Band minimum with Rashba spin–orbit coupling and a Zeeman term, in a rectangular lattice with plane group pm

A spin-½ particle in the infinite plane has H = p² + p₁σy − p₂σx + 0.3 σz + V, where p₁ and p₂ are the components of −i∇ along ∇x and across it (on the side of ∇y), and

V = 0.3 C₁ + 0.4 C₂ + 0.3 C₃
C₁ = sin y
C₂ = cos x cos y
C₃ = cos x sin y

The coordinates are the phases bᵢ·r of the cell's reciprocal basis, so ∇² = ∂x² + 0.5∂y², with energies in units of ħ²b₁²/2m. Reciprocal vectors G = (h, j) have integer entries, and |G|² = h² + 0.5j². Bound its least energy E₁ over all Bloch vectors. Γ is the point k = 0.

Bounds are rounded outwards (lower ones down, upper ones up), and squared distances are rounded up. Percentages come from the printed numbers.

Term by term V ≥ −(0.3×1 + 0.4×1 + 0.3×1) = −1, and subdividing the cell proves V ≥ v = −0.722. First bound E₀, the least energy of p² + V, whose eigenfunction is positive and so fully symmetric.

function | t = p² | mean square
f₁ = 1 | 0 | 1
f₂ = sin y | 0.5 | 1/2
f₃ = cos x | 1 | 1/2
f₄ = cos x cos y | 1.5 | 1/4
f₅ = cos x sin y | 1.5 | 1/4
f₆ = cos 2y | 2 | 1/2
f₇ = cos x cos 2y | 3 | 1/4
f₈ = cos x sin 2y | 3 | 1/4

C₁f₁ = f₂
C₂f₁ = f₄
C₃f₁ = f₅
Vf₁ = 0.3 f₂ + 0.4 f₄ + 0.3 f₅
C₁f₂ = (1/2) f₁ − (1/2) f₆
C₂f₂ = (1/2) f₈
C₃f₂ = (1/2) f₃ − (1/2) f₇
Vf₂ = 0.15 f₁ + 0.15 f₃ − 0.15 f₆ − 0.15 f₇ + 0.2 f₈

Orthogonal to f₁ and f₂, p² + V ≥ t + v ≥ 0.5 − 0.722 = −0.222. So E = −0.223 is a lower bound if the Schur complement of p² + V − E on f₁ and f₂ is nonnegative. Each other function lowers that by at most the product of its couplings over t + v − E, which leaves [[a, b], [b, c]], with
a = 0.223 − 0.0625/1.001 ≥ 0.1605
c = 0.3615 − 0.01125/0.501 − 0.01125/1.501 − 0.015625/2.501 ≥ 0.3253
b = 0.15
As a > 0 and ac ≥ b², E₀ ≥ −0.223. From above, f₁ + u f₂ has energy (0.3 u + 0.25 u²)/(1 + 0.5 u²), and u = −0.52 gives E₀ ≤ −0.077. More functions give −0.1207 ≤ E₀ ≤ −0.1206.

Without V the least energy is min [p² − √(p² + 0.09)] = −0.34, so E₁ ≥ −1.062. Multiplying the minimizing spinor plane wave by that eigenfunction gives E₁ ≤ E₀ − 0.34 ≤ −0.460. Completing squares, H = (p₁ + 0.5σy)² + (p₂ − 0.5σx)² − 0.5 + 0.3σz + V. A gauge field, even a matrix one, can't bring the kinetic energy below that of the spinor's modulus, so this diamagnetic inequality gives E₁ ≥ E₀ − 0.5 − 0.3 ≥ −0.921. Or give a share s of p² to the spin terms and the rest to V, and add the two parts' least energies. These rows include the best of s = 0.1, 0.2, …, 0.9:

s | spin part ≥ | lattice part ≥ | E₁ ≥
0.5 | −0.545 | −0.209 | −0.754
0.7 | −0.421 | −0.289 | −0.710
0.9 | −0.359 | −0.453 | −0.812

V's symmetries, with the spin turned to match and time reversed for each reflection, leave 1/2 of the zone, a quadrilateral with corners X = (1/2, 0), X′ = (−1/2, 0), S = (1/2, 1/2) and S′ = (−1/2, 1/2). Keep 86 spinor waves, and use H ≥ p² − |p| − 1.022 on the rest, with |p| ≥ |G| − max |k|, in a Schur complement at energy 0.4, to get a lower matrix. Cut the domain into cells, and let μ be the lower matrix's least eigenvalue at k, which is at most the lowest band there. For any point c, μ − |k − c|² is concave in k, so its least value at the corners bounds the whole cell. With rounded entries, eight triangles give E₁ ≥ −0.638:

corners | μ there | c | squared distance to c | least difference
(−1/4, 1/8), X′, S′ | −0.557, −0.571, −0.574 | (−0.45, 0.26) | 0.050, 0.037, 0.032 | −0.608
(0, 0), X′, (0, 1/4) | −0.551, −0.571, −0.556 | (−0.26, 0.12) | 0.075, 0.065, 0.077 | −0.636
(0, 1/4), (−1/4, 1/8), S′ | −0.556, −0.557, −0.574 | (−0.27, 0.38) | 0.082, 0.033, 0.061 | −0.638
(0, 1/4), (0, 1/2), S′ | −0.556, −0.560, −0.574 | (−0.26, 0.39) | 0.078, 0.074, 0.064 | −0.638
(0, 1/4), S, (0, 1/2) | −0.556, −0.574, −0.560 | (0.26, 0.39) | 0.078, 0.064, 0.074 | −0.638
(1/4, 1/8), S, (0, 1/4) | −0.570, −0.574, −0.556 | (0.27, 0.38) | 0.033, 0.061, 0.082 | −0.638
X, (0, 0), (0, 1/4) | −0.571, −0.551, −0.556 | (0.26, 0.12) | 0.065, 0.075, 0.077 | −0.636
X, S, (1/4, 1/8) | −0.571, −0.574, −0.570 | (0.43, 0.26) | 0.039, 0.034, 0.042 | −0.612

Ritz's value at (23/64, 1/2), found by the bisection below, gives E₁ ≤ −0.576927. The slack is the distance to the best upper bound, as a share of E₀ − E₁ ≈ 0.456. Now bisect the worst cell repeatedly, each half keeping its parent's bound if that is better. Here the corner values and distances aren't rounded.

method | E₁ ≥ | slack | time
diamagnetic | −0.921 | 75% | –
sharing, s = 0.7 | −0.710 | 29% | –
two triangles | −0.854 | 61% | 12 ms
eight triangles | −0.635 | 13% | 72 ms
30 triangles | −0.588 | 2.4% | 0.3 s
120 triangles | −0.57719 | 0.058% | 1.2 s
500 triangles | −0.576972 | 0.0099% | 4.9 s

So −0.576972 ≤ E₁ ≤ −0.576927. At Γ the band is at least −0.551, so the minimum isn't there. The spin terms gain between 1.34 and 1.35 times what they do without V. At other couplings:

spin–orbit terms times | E₀ − E₁ | without V | a near-best k
0.5 | [0.321, 0.322] | 0.300 | (0.004, 0)
1 | [0.456, 0.457] | 0.340 | (0.36, 0.50)
1.5 | [0.770, 0.771] | 0.603 | (0.38, 0)